Casimir bounds for spins 2 on a 14-site fragment of the face-centred cubic lattice

All 14 sites have spin s = 2. H = Σ J Sᵢ·Sⱼ over 25 bonds:
J = 1 on 1–2, 1–3, 2–4, 2–5, 2–7, 3–5, 3–6, 4–5, 4–9, 5–7, 5–9, 5–10, 6–8, 6–10, 6–11, 7–9, 8–10, 8–13, 9–12, 10–11, 10–12, 10–13, 11–13, 12–14, 13–14
Bound E₀, the lowest of its 6.1×10⁹ energies, by splitting H into solvable pieces.

Bounds, including those in the coupled state's steps, are rounded outwards (lower ones down, upper ones up). Gaps, the slack and its shares come from the printed numbers.

If H is a sum of pieces, E₀ is at least the sum of their lowest eigenvalues. S(A) sums the spins on the sites A, so S(A)² = Σ s(s+1) + 2Σ Sᵢ·Sⱼ. Two such spins of sizes a and b, coupled to c (written a ⊗ b → c), have S(A)·S(B) = [c(c+1) − a(a+1) − b(b+1)]/2. Images are under the 8 symmetries generated by (8 11), (4 7) and (1 14)(2 13)(3 12)(4 8)(5 10)(6 9)(7 11).

Minimizing each bond, E₀ ≥ −25×2×(2 + 1) = −150. That would need S₅·S(2,3,4,7,9,10) = −6×6 = −36, below its minimum −26.

A star is a site with some of its neighbours. A linear program shares the couplings among stars:
  0.5 S₅·S(2,3,4,7,9,10) ≥ −0.5×2×(12 + 1) = −13; likewise S₁₀·S(5,6,8,11,12,13)
  0.5 S₂·S(1,4,5,7) ≥ −0.5×2×(8 + 1) = −9; likewise S₁₃·S(8,10,11,14)
  0.5 S₆·S(3,8,10,11) ≥ −0.5×2×(8 + 1) = −9; likewise S₉·S(4,5,7,12)
  0.5 S₃·S(1,5,6) ≥ −0.5×2×(6 + 1) = −7; likewise S₁₂·S(9,10,14)
  0.5 S₄·S(2,5,9) ≥ −0.5×2×(6 + 1) = −7; likewise S₇·S(2,5,9), S₈·S(6,10,13) and S₁₁·S(6,10,13)
  0.5 S₁·S(2,3) ≥ −0.5×2×(4 + 1) = −5; likewise S₁₄·S(12,13)
Pairs in several pieces get their full J: 2×0.5 = 1 on 1–2, 1–3, 2–4, 2–5, 3–5, 3–6, 4–5, 4–9, 5–9, 5–10 (and pairs equivalent by symmetry). So E₀ ≥ −2×13 − 2×9 − 2×9 − 2×7 − 4×7 − 2×5 = −114. No weights do better: ⟨Sᵢ·Sⱼ⟩ = −4 on 1–2, 2–5, 3–5, 3–6, 4–5, 5–9; −6 on 1–3, 5–10; −5 on 2–4, 4–9 (and images) obeys all such inequalities at this energy. But it makes S(2,4,5)² = 18 + 2×(−5 − 2×4) = −8, below its minimum 0.

Adding triangles:
  0.5 S₂·S(1,4,7) ≥ −0.5×2×(6 + 1) = −7; likewise S₁₃·S(8,11,14)
  0.5 S₃·S(1,5,6) ≥ −0.5×2×(6 + 1) = −7; likewise S₁₂·S(9,10,14)
  0.5 S₆·S(3,8,11) ≥ −0.5×2×(6 + 1) = −7; likewise S₉·S(4,7,12)
  0.5 S₁·S(2,3) ≥ −0.5×2×(4 + 1) = −5; likewise S₁₄·S(12,13)
  0.25 S(2,4,5)² ≥ 0; likewise S(2,5,7)², S(8,10,13)² and S(10,11,13)²
  0.25 S(4,5,9)² ≥ 0; likewise S(5,7,9)², S(6,8,10)² and S(6,10,11)²
  0.5 S₅·S(3,10) ≥ −0.5×2×(4 + 1) = −5; likewise S₁₀·S(5,12)
Pairs in several pieces get their full J: 2×0.5 = 1 on 1–2, 1–3, 2–4, 2–5, 3–5, 3–6, 4–5, 4–9, 5–9, 5–10 (and pairs equivalent by symmetry). Subtract the squares' s(s+1) terms, 6×6 = 36. So E₀ ≥ −2×7 − 2×7 − 2×7 − 2×5 − 2×5 − 36 = −98. Bicliques such as S(2,9)·S(4,5,7) gain nothing.

Any state's mean energy bounds E₀ from above. A collinear state with 2, 3, 8, 9, 10, 11, 14 down frustrates 4–5, 5–7, 8–10, 10–11 and gives −21×4 + 4×4 = −68. In a coupled state Sᵢ acts as gᵢS(A) (projection theorem), with g = 1 at first. Joining A to B adds the energy K times the product S(A)·S(B), where K = Σ J gᵢgⱼ over the bonds between them:
  Align S(1,4,5,7) to 8: g = 1/4, inner bonds 2×1×4 = 8.
  Align S(8,10,11,14) to 8: g = 1/4, inner bonds 2×1×4 = 8.
  S(8,10,11,14) with S₁₃, 8 ⊗ 2 → 6: product (42 − 72 − 6)/2 = −18, K = 4×1×(1/4) = 1, energy −18; g scales by (72 − 18)/42 = 9/7 and −2/7.
  S(1,4,5,7) with S₂, 8 ⊗ 2 → 6: product (42 − 72 − 6)/2 = −18, K = 4×1×(1/4) = 1, energy −18; g scales by (72 − 18)/42 = 9/7 and −2/7.
  S(1,2,4,5,7) with S₁₂, 6 ⊗ 2 → 8: product (72 − 42 − 6)/2 = 12, K = 0, energy 0; g scales by (42 + 12)/72 = 3/4 and 1/4.
  S(1,2,4,5,7,12) with S₉, 8 ⊗ 2 → 6: product (42 − 72 − 6)/2 = −18, K = 3×1×(27/112) + 1×(1/4) = 109/112, energy −981/56; g scales by (72 − 18)/42 = 9/7 and −2/7.
  S(1,2,4,5,7,9,12) with S₆, 6 ⊗ 2 → 8: product (72 − 42 − 6)/2 = 12, K = 0, energy 0; g scales by (42 + 12)/72 = 3/4 and 1/4.
  S₃ with S(8,10,11,13,14), 2 ⊗ 6 → 8: product (72 − 6 − 42)/2 = 12, K = 0, energy 0; g scales by (6 + 12)/72 = 1/4 and 3/4.
  S(1,2,4,5,6,7,9,12) with S(3,8,10,11,13,14), 8 ⊗ 8 → 0: product (0 − 72 − 72)/2 = −72, K = 2×1×(729/3136)×(1/4) + 1×(729/3136)×(27/112) + 1×(1/4)×(1/4) + 3×1×(27/112)×(1/4) + 2×1×(27/112)×(27/112) > 0.531805, energy < −38.2899.
So E₀ ≤ 2×8 − 2×18 − 981/56 − 38.2899 < −75.807, with S = 0.

method | certified E₀ | relative gap to −80.187
25 bonds | ≥ −150.000 | 87%
+ 184 stars | ≥ −114.000 | 42%
+ 8 triangles | ≥ −98.000 | 22%
+ 18 bicliques | ≥ −98.000 | 22%
+ mixtures of S(A)², S(B)², S(A)·S(B) on pairs, ≤ 6 connected sites, stars or bicliques (0.8 s) | ≥ −86.468 | 7.8%
SDP, ⟨O†O⟩ ≥ 0 for O linear in the spins (37 moments, <0.1 s) | ≥ −104.181 | 30%
SDP, O quadratic (1303 moments, 2 s) | ≥ −81.043 | 1.1%
collinear | ≤ −68.000 | 15%
coupled | ≤ −75.807 | 5.5%
matrix-product state (80 multiplets kept, S = 0, 5 s) | ≤ −80.187 | 0

Uncertified ⟨Sᵢ·Sⱼ⟩, averaged over images, in the matrix-product state (coupled state in brackets): −4.43 (−4.50) on 1–2, −4.75 (−4.18) on 1–3, −4.12 (−4.50) on 2–4, −2.52 (−4.50) on 2–5, −3.92 (−4.18) on 3–5, −4.08 (−4.50) on 3–6, 0.47 (4.00) on 4–5, −4.08 (−4.34) on 4–9, −2.67 (−4.34) on 5–9, −4.53 (−4.03) on 5–10. The last split's slack, −80.187 + 98 = 17.813, divides among its pieces by how far their means in that state (from unrounded correlations) exceed their minima:
piece | mean | minimum | share with images
0.25 S(2,4,5)² | 1.42 | 0 | 32%
0.25 S(4,5,9)² | 1.36 | 0 | 31%
0.5 S₆·S(3,8,11) | −6.12 | −7 | 10%
0.5 S₅·S(3,10) | −4.23 | −5 | 9%
0.5 S₂·S(1,4,7) | −6.33 | −7 | 8%
0.5 S₃·S(1,5,6) | −6.38 | −7 | 7%
0.5 S₁·S(2,3) | −4.59 | −5 | 5%
Rounding makes the shares total 102%.